Is there a complete gap above band 3 of a centred rectangular lattice with plane group cm?

An atom in the infinite continuum has H = −∇² + V with

V = 3 cos x sin y − 1.5 sin 2y.

The coordinates are the phases bᵢ·r of the conventional cell's reciprocal basis, so ∇² = ∂x² + 1.5∂y², with energies in units of ħ²b₁²/2m. Reciprocal vectors G = (h, j) have integer entries with h + j even, and |G|² = h² + 1.5j². Bound Δ = min E₄(k) − max E₃(k), over the whole Brillouin zone of the primitive cell.

Bounds are rounded outwards (lower ones down, upper ones up), and squared distances are rounded up. Percentages and bounds on Δ come from the printed numbers, unless marked “before rounding” or “by slope”.

Term by term V ≥ −(3×1 + 1.5×1) = −4.5, and subdividing the cell proves V ≥ v = −3.9. Treated as separate oscillators (uncertified), the wells give Δ ≈ 0.28.

well at (in units of π) | per primitive cell | V | curvatures κ | quanta √(2κ) | lowest level
(0, 4/3) | 1 | −3.90 | 2.60, 11.7 | 2.28, 4.84 | −0.34

Symmetry and time reversal leave 1/4 of the zone, a quadrilateral with corners Γ = (0, 0), (1, 0), (1, 1/6) and (0, 5/6), where |k|² ≤ 25/24. Plane waves up to a cutoff give upper bounds. On the rest H(k) ≥ d(G) = (|G| − |k|max)² − 3.9. If every d exceeds 3.4, subtracting Σ V|G⟩⟨G|V/(d − 3.4) over them (Schur) gives a lower matrix, whose levels below 3.4 are lower bounds at every k. Where a coarse search puts the edges, the two matrices give:

G² up to | waves | least d | E₃ at (1/2, 1/2) | E₄ at (1/2, 1/2)
6 | 9 | (√10 − 1.02)² − 3.9 ≈ 0.7 | ≤ 2.209, no lower bound | ≤ 2.512, no lower bound
16 | 23 | (√22 − 1.02)² − 3.9 ≈ 9.6 | [2.026, 2.047] | [2.247, 2.262]
38.5 | 51 | (√40 − 1.02)² − 3.9 ≈ 24.2 | [2.037308, 2.037331] | [2.255103, 2.255128]

With 51 waves, the symmetry points and corners show that Δ ≤ 2.256 − 2.037 = 0.219:

k | levels for V = 0 | lower bands, roughly | E₃ | E₄
Γ | 0, 5/2 (×4) | −1.01, 1.32 | [1.748, 1.749] | [2.599, 2.600]
(1/2, 1/2) | 5/8 (×2), 21/8 (×2) | −0.88, 0.63 | [2.037, 2.038] | [2.255, 2.256]
(1, 0) | 1 (×2), 3/2 (×2) | −0.75, 0.56 | [1.267, 1.268] | [2.515, 2.516]
(1, 1/6) | 25/24 (×3), 49/24 | −0.77, 0.59 | [1.247, 1.248] | [2.656, 2.657]

In between, use that H(k) − |k|² is affine in k. Cut the domain into six cells and freeze the three lowest states of each centre. Their top Ritz value is at least E₃ and convex in k, so the corners prove E₃ ≤ 2.584:

corners | top Ritz value there
Γ, (1/2, 0), (1/2, 1/12) | 2.584, 1.768, 1.790
Γ, (1/2, 1/12), (1/2, 1/2) | 2.346, 2.068, 2.294
Γ, (1/2, 1/2), (0, 5/6) | 2.139, 2.169, 1.416
(1/2, 0), (1, 0), (1/2, 1/12) | 1.730, 1.278, 1.746
(1/2, 1/12), (1, 0), (1, 1/6) | 1.775, 1.294, 1.273
(1/2, 1/12), (1, 1/6), (1/2, 1/2) | 1.816, 1.265, 2.185

For E₄, cut the domain afresh, and in each cell add to the lower matrix a large multiple of the projector on the centre's three lowest states. That has rank three, so the least eigenvalue μ is still at most E₄. For any point c, μ − |k − c|² is concave in k, so its least value at the corners bounds the whole cell. With rounded entries this gives E₄ ≥ 1.732:

corners | μ there | c | squared distance to c | least difference
Γ, (1/2, 0), (1/2, 1/12) | 1.732, 2.651, 2.633 | Γ | 0, 0.250, 0.261 | 1.732
Γ, (1/2, 1/12), (1/2, 1/2) | 2.004, 2.384, 2.243 | (0.15, 0.15) | 0.057, 0.130, 0.307 | 1.936
Γ, (1/2, 1/2), (0, 5/6) | 2.275, 2.147, 2.453 | (0.23, 0.35) | 0.237, 0.107, 0.404 | 2.038
(1/2, 0), (1, 0), (1/2, 1/12) | 2.702, 2.427, 2.681 | (0.99, 0) | 0.241, 0.001, 0.251 | 2.426
(1/2, 1/12), (1, 0), (1, 1/6) | 2.645, 2.469, 2.609 | (0.92, 0.01) | 0.185, 0.007, 0.044 | 2.460
(1/2, 1/12), (1, 1/6), (1/2, 1/2) | 2.658, 2.587, 2.133 | (1/2, 1/2) | 0.261, 0.417, 0 | 2.133

Conversely, E₃ ≥ 2.045272 at about (0.261, 0), found by the bisection below, and E₄ ≤ 2.255128 at (1/2, 1/2), so Δ ≤ 0.209856. The slack is the distance to that, as a share of its size. Now bisect the worst cell repeatedly, each half keeping its parent's bound if that is better. Here the corner values and distances aren't rounded. For comparison, the last column uses only that √(E + 3.9) has slope at most 1 in k, with at least as many cells.

cells | max E₃ ≤ | min E₄ ≥ | Δ ≥ | slack | time | Δ ≥, by slope
2 + 2 | 4.008 | 1.078 | −2.930 | 1496% | 13 ms | −6.445
6 + 6 | 2.584 | 1.732 | −0.852 | 506% | 53 ms | −3.951
24 + 24 | 2.134 | 2.171 | 0.037 | 82% | 0.2 s | −1.475
100 + 100 | 2.057 | 2.245 | 0.188 | 10% | 0.8 s | −0.376
400 + 400 | 2.045278 | 2.255103 | 0.209825 | 0.015% | 3.1 s | 0.031

So 0.209825 ≤ Δ ≤ 0.209856, and the gap is complete. Before rounding, the cutoff's uncertainty in the two levels behind the upper bound makes up 94% of this interval. Discarding the cells whose bounds rule them out puts the maximum within 0.024 of (0.261, 0) and the minimum within 0.051 of (1/2, 1/2), up to symmetry, so the gap is indirect. The symmetry points and corners alone overestimate Δ by at least 2.255 − 2.038 − 0.2099 = 0.0071. The oscillator estimate is about 1.3 times the gap.

The same proof at other depths gives:

V scaled by | max E₃ | min E₄ | Δ
0.25 | [2.611, 2.613] | [1.771, 1.773] | [−0.842, −0.838]
0.5 | [2.444, 2.449] | [2.077, 2.078] | [−0.372, −0.366]
0.75 | [2.248, 2.252] | [2.333, 2.334] | [0.081, 0.086]
1 | [2.045272, 2.045278] | [2.255103, 2.255128] | [0.209825, 0.209856]

The gap opens between 0.5 and 0.75 times this depth.